Diffusion coefficient of a generalized exclusion process with up to 2 particles a site

Each site of an infinite chain holds 0 to 2 particles. Strings of adjacent sites change at these rates:
10 ⇌ 01: 1 both ways
11 ⇌ 02: 6 forward, 3 back
20 ⇌ 11: 3 forward, 6 back
21 ⇌ 12: 1 both ways
In equilibrium the sites are independent, and 0, 1, 2 have probabilities 1/11, 2/11, 8/11. Particles are conserved, so there is no gap: if nothing else is conserved, hydrodynamics predicts that a wave of small wave number k relaxes at the rate Dk². Bound the Green–Kubo coefficient D.

Bounds are rounded outwards (lower ones down, upper ones up). Percentages come from the printed bounds, and the one after “at least” is rounded down.

The density is 18/11, and the particle number's variance per site is χ = 50/121. By the Varadhan–Spohn formula, Dχ is the infimum of ΣPc(d + δG)². The sum is over the forward moves, of probability P, rate c and particle displacement d, and δG is the change in any weighted count G of local patterns. G = 0 gives Dχ ≤ (2/121) + (4/121)(6) + (8/121)(3) + (16/121) = 6/11, so D ≤ 33/25.

Upper bounds. Let N count a pattern, with * for any site. Scaling one count optimally removes b²/A, where b = ΣPc·d·δG and A = ΣPc·δG². For G = N(12) − N(21), the flux Pc, in units of 1/14641, splits by (d, δG) as (1, −1): 1440, (1, 0): 5602, (1, 1): 800, (1, 2): 144. The distinct gains from a pattern of up to 3 sites that contains no 0, alone or less its mirror image:
G | b | A | D ≤
N(12) | −16/1331 | 0.3311 | 1.319
N(112) | −32/14641 | 0.3704 | 1.320
N(122) | −128/14641 | 0.2538 | 1.320
N(12) − N(21) | −32/1331 | 256/1331 | 1.313
N(112) − N(211) | −64/14641 | 0.09577 | 1.320
N(122) − N(221) | −256/14641 | 0.2400 | 1.317
Together, N(12) − N(21), N(112) − N(211) and N(1*2) − N(2*1) have A = [[256/1331,0.07868,32/1331], [0.07868,0.09577,0.09100], [32/1331,0.09100,0.2798]] and b = (−32/1331, −64/14641, 0). The weights −A⁻¹b = (0.169, −0.115, 0.0229) remove b·A⁻¹b, and give D ≤ 1.312.

Lower bounds. Take other reversible rates a, of either sign, on the same moves, such that forward minus backward rates in a window equal h(window less its last site) − h(window less its first). Then ΣPa·δG = 0 for every G, and Cauchy–Schwarz gives Dχ ≥ (ΣPad)²/Σ(Pa²/c).
With each rule padded to 2 sites, take a = 3 for 10→01, 10 for 11→02, 5 for 20→11, 2 for 21→12. Then h = 3[1] + 5[2], where brackets test a pattern. So Dχ ≥ (118/121)²/(646/363), and D ≥ 1.293.
With each rule padded to 4 sites, take a = 7 for 0100→0010, 5 for 0101→0011, 6 for 0102→0012, 5 for 1100→1010, 3 for 1101→1011, 4 for 1102→1012, 6 for 2100→2010, 4 for 2101→2011, 5 for 2102→2012, 22 for 0110→0020, 24 for 0111→0021, 22 for 0112→0022, 20 for 1110→1020, 22 for 1111→1021, 20 for 1112→1022, 24 for 2110→2020, 26 for 2111→2021, 24 for 2112→2022, 11 for 0200→0110, 10 for 0201→0111, 12 for 0202→0112, 12 for 1200→1110, 11 for 1201→1111, 13 for 1202→1112, 11 for 2200→2110, 10 for 2201→2111, 12 for 2202→2112, 6 for 0210→0120, 5 for 0211→0121, 5 for 0212→0122, 5 for 1210→1120, 4 for 1211→1121, 4 for 1212→1122, 5 for 2210→2120, 4 for 2211→2121, 4 for 2212→2122. Then h = 7[*1*] − 2[*11] − [*12] + 11[*2*] + [*21] + 2[1*1] + [1*2] − 2[11*] − 4[111] + 2[112] + [12*] − 4[121] − 2[122] + [2*1] − [2*2] − [21*] + 2[211] + 3[212] − 2[221] + [222]. So Dχ ≥ (2906/1331)²/(387494/43923), and D ≥ 1.307.

Optimizing over all patterns, or all such rates, within a window:
sites | independent choices of a | D ≥ | D ≤ | seconds
2 | 2 | 1.293 | 1.3128 | 0.01
3 | 2 | 1.293 | 1.31135 | 0.01
4 | 8 | 1.3088 | 1.31107 | 0.2
5 | 16 | 1.3091 | 1.31101 | 0.9
6 | 54 | 1.31055 | – | 0.6

So 1.31055 ≤ D ≤ 1.31101, a width of 0.035% of the upper bound. The uncorrelated estimate G = 0 is too high by at least 0.68%. With the same rates at other densities (a on 5 sites, G on 4):
density | bound from G = 0 | D ≥ | D ≤
34/107 | 1.310 | 1.299 | 1.301
22/23 | 1.370 | 1.348 | 1.355
150/79 | 1.199 | 1.195 | 1.196
1314/667 | 1.091 | 1.090 | 1.091